The order of levels in a quadratic-plus-cubic potential in two dimensions

(a) A particle in two dimensions has H = −∇² + V with V = 4r³ − r²/2 (ħ²/2m = 1). Let E(n, ℓ) be the level with n radial nodes and angular momentum ℓ ≥ 0. Place E(1, 0) among the nodeless levels E(0, ℓ).
(b) Place E(1, 1) among the nodeless levels E(0, ℓ). The rest is as in (a).

Bounds are rounded outwards (lower ones down, upper ones up). Percentages come from the rounded numbers as printed.

(a) Sector ℓ = 0. Here ∇²ψ = ψ″ + ψ′/r, with weight r. The harmonic potential V₀ = 25r²/4 has levels eₙ = (5/2)(4n + 2). Since
  V − V₀ + 23/8 = 4r³ − 27r²/4 + 23/8 = (r − 9/8)²(4r + 9/4) + 7/256 ≥ 0
min–max gives E(1, 0) ≥ 15 − 23/8 = 97/8.

Take φ = r² e^(−4r) and the orthogonal χ = (r − 3/4)φ. Matrix elements are taken as (g, Hh) = ∫(g′h′ + Vgh). Averaging over the normalized φ², ⟨rⁿ⁺¹⟩/⟨rⁿ⟩ = (n + 6)/8, so ⟨1/r²⟩ = 16/5, ⟨1/r⟩ = 8/5, ⟨r⟩ = 3/4, ⟨r²⟩ = 21/32, ⟨r³⟩ = 21/32, ⟨r⁴⟩ = 189/256 and ⟨r⁵⟩ = 945/1024. Then
  (φ, Hφ) = ⟨4r³ − r²/2 + 16 − 16/r + 4/r²⟩ = 21/8 − 21/64 + 16 − 128/5 + 64/5 = 1759/320
  (φ, Hχ) = ⟨4r⁴ − 7r³/2 + 3r²/8 + 16r − 32 + 18/r − 3/r²⟩ = 189/64 − 147/64 + 63/256 + 12 − 32 + 144/5 − 48/5 = 131/1280
  (χ, Hχ) = ⟨4r⁵ − 13r⁴/2 + 3r³ + 503r²/32 − 48r + 48 − 18/r + 9/(4r²)⟩ = 945/256 − 2457/512 + 63/32 + 10563/1024 − 36 + 48 − 144/5 + 36/5 = 8073/5120
  ‖χ‖² = ⟨r² − 3r/2 + 9/16⟩ = 21/32 − 9/8 + 9/16 = 3/32
The Ritz values solve (E − 1759/320)(E − 2691/160) = 17161/153600, so E(0, 0) ≤ 7141/640 − √((3623/640)² + 17161/153600) < 5.49 and E(1, 0) ≤ 7141/640 + √((3623/640)² + 17161/153600) < 16.83.

Sector ℓ = 1, where ψ = rf(r) times a harmonic and the weight is r³. The state f = e^(−a²r²/2) has ⟨rⁿ⁺²⟩/⟨rⁿ⟩ = (n + 4)/(2a²) and ⟨r⟩ = 3√π/(4a), and kinetic energy 2a². So ⟨H⟩ = 2a² + 15√π/(2a³) − 1/a², which has a minimum near a = 1.56, and a = 3/2 gives E(0, 1) ≤ 9/2 + 20√π/9 − 4/9 = 73/18 + 20√π/9 < 8.00.

Sector ℓ = 3, where ψ = r³f(r) times a harmonic and the weight is r⁷. Here H ≥ inf U with U = V + div W − W² and div W = W′ + 7W/r. For W = 5r/2,
  div W = 20 and W² = 25r²/4
  U = 4r³ − 27r²/4 + 20
  U − 137/8 = 4r³ − 27r²/4 + 23/8 = (r − 9/8)²(4r + 9/4) + 7/256 ≥ 0
so E(0, 3) ≥ 137/8 > 17.12.

So E(0, 1) < E(1, 0) < E(0, 3), with 12.12 ≤ E(1, 0) ≤ 16.83, a width of 49% of its numerical height above E(0, 0). These bounds don't place E(0, 2). Numerically (uncertified), E(1, 0) ≈ 13.276, E(0, 0) ≈ 3.584, E(0, 1) ≈ 7.932, E(0, 2) ≈ 12.741 and E(0, 3) ≈ 17.889.

(b) Sector ℓ = 1. Writing ψ = re^(iθ)f(r) makes f a radial function in 4 dimensions, with ∇²f = f″ + 3f′/r and weight r³. The harmonic potential V₀ = 25r²/4 has levels eₙ = (5/2)(4n + 4). Since
  V − V₀ + 23/8 = 4r³ − 27r²/4 + 23/8 = (r − 9/8)²(4r + 9/4) + 7/256 ≥ 0
min–max gives E(1, 1) ≥ 20 − 23/8 = 137/8.

Take φ = r^(5/2) e^(−5r) and the orthogonal χ = (r − 9/10)φ. Averaging over the normalized φ², ⟨rⁿ⁺¹⟩/⟨rⁿ⟩ = (n + 9)/10, so ⟨1/r²⟩ = 25/14, ⟨1/r⟩ = 5/4, ⟨r⟩ = 9/10, ⟨r²⟩ = 9/10, ⟨r³⟩ = 99/100, ⟨r⁴⟩ = 297/250 and ⟨r⁵⟩ = 3861/2500. Then
  (φ, Hφ) = ⟨4r³ − r²/2 + 25 − 25/r + 25/(4r²)⟩ = 99/25 − 9/20 + 25 − 125/4 + 625/56 = 11789/1400
  (φ, Hχ) = ⟨4r⁴ − 41r³/10 + 9r²/20 + 25r − 105/2 + 125/(4r) − 45/(8r²)⟩ = 594/125 − 4059/1000 + 81/200 + 45/2 − 105/2 + 625/16 − 1125/112 = 811/7000
  (χ, Hχ) = ⟨4r⁵ − 77r⁴/10 + 207r³/50 + 4919r²/200 − 80r + 173/2 − 36/r + 81/(16r²)⟩ = 3861/625 − 22869/2500 + 20493/5000 + 44271/2000 − 72 + 173/2 − 45 + 2025/224 = 252599/140000
  ‖χ‖² = ⟨r² − 9r/5 + 81/100⟩ = 9/10 − 81/50 + 81/100 = 9/100
The Ritz values solve (E − 11789/1400)(E − 252599/12600) = 657721/4410000, so E(0, 1) ≤ 3587/252 − √((73249/12600)² + 657721/4410000) < 8.41 and E(1, 1) ≤ 3587/252 + √((73249/12600)² + 657721/4410000) < 20.07.

Sector ℓ = 2, where ψ = r²f(r) times a harmonic and the weight is r⁵. The state f = e^(−a²r²/2) has ⟨rⁿ⁺²⟩/⟨rⁿ⟩ = (n + 6)/(2a²) and ⟨r⟩ = 15√π/(16a), and kinetic energy 3a². So ⟨H⟩ = 3a² + 105√π/(8a³) − 3/(2a²), which has a minimum near a = 1.61, and a = 5/3 gives E(0, 2) ≤ 25/3 + 567√π/200 − 27/50 < 12.82.

Sector ℓ = 4, where ψ = r⁴f(r) times a harmonic and the weight is r⁹. Here H ≥ inf U with U = V + div W − W² and div W = W′ + 9W/r. For W = 8r/3,
  div W = 80/3 and W² = 64r²/9
  U = 4r³ − 137r²/18 + 80/3
  U − 45/2 = 4r³ − 137r²/18 + 25/6 = (r − 5/4)²(4r + 13/6) + (2/9)(r − 15/8)² ≥ 0
so E(0, 4) ≥ 45/2 = 22.5.

So E(0, 2) < E(1, 1) < E(0, 4), with 17.12 ≤ E(1, 1) ≤ 20.07, a width of 27% of its numerical height above E(0, 1). These bounds don't place E(0, 3). Numerically (uncertified), E(1, 1) ≈ 18.680, E(0, 1) ≈ 7.932, E(0, 2) ≈ 12.741, E(0, 3) ≈ 17.889 and E(0, 4) ≈ 23.308.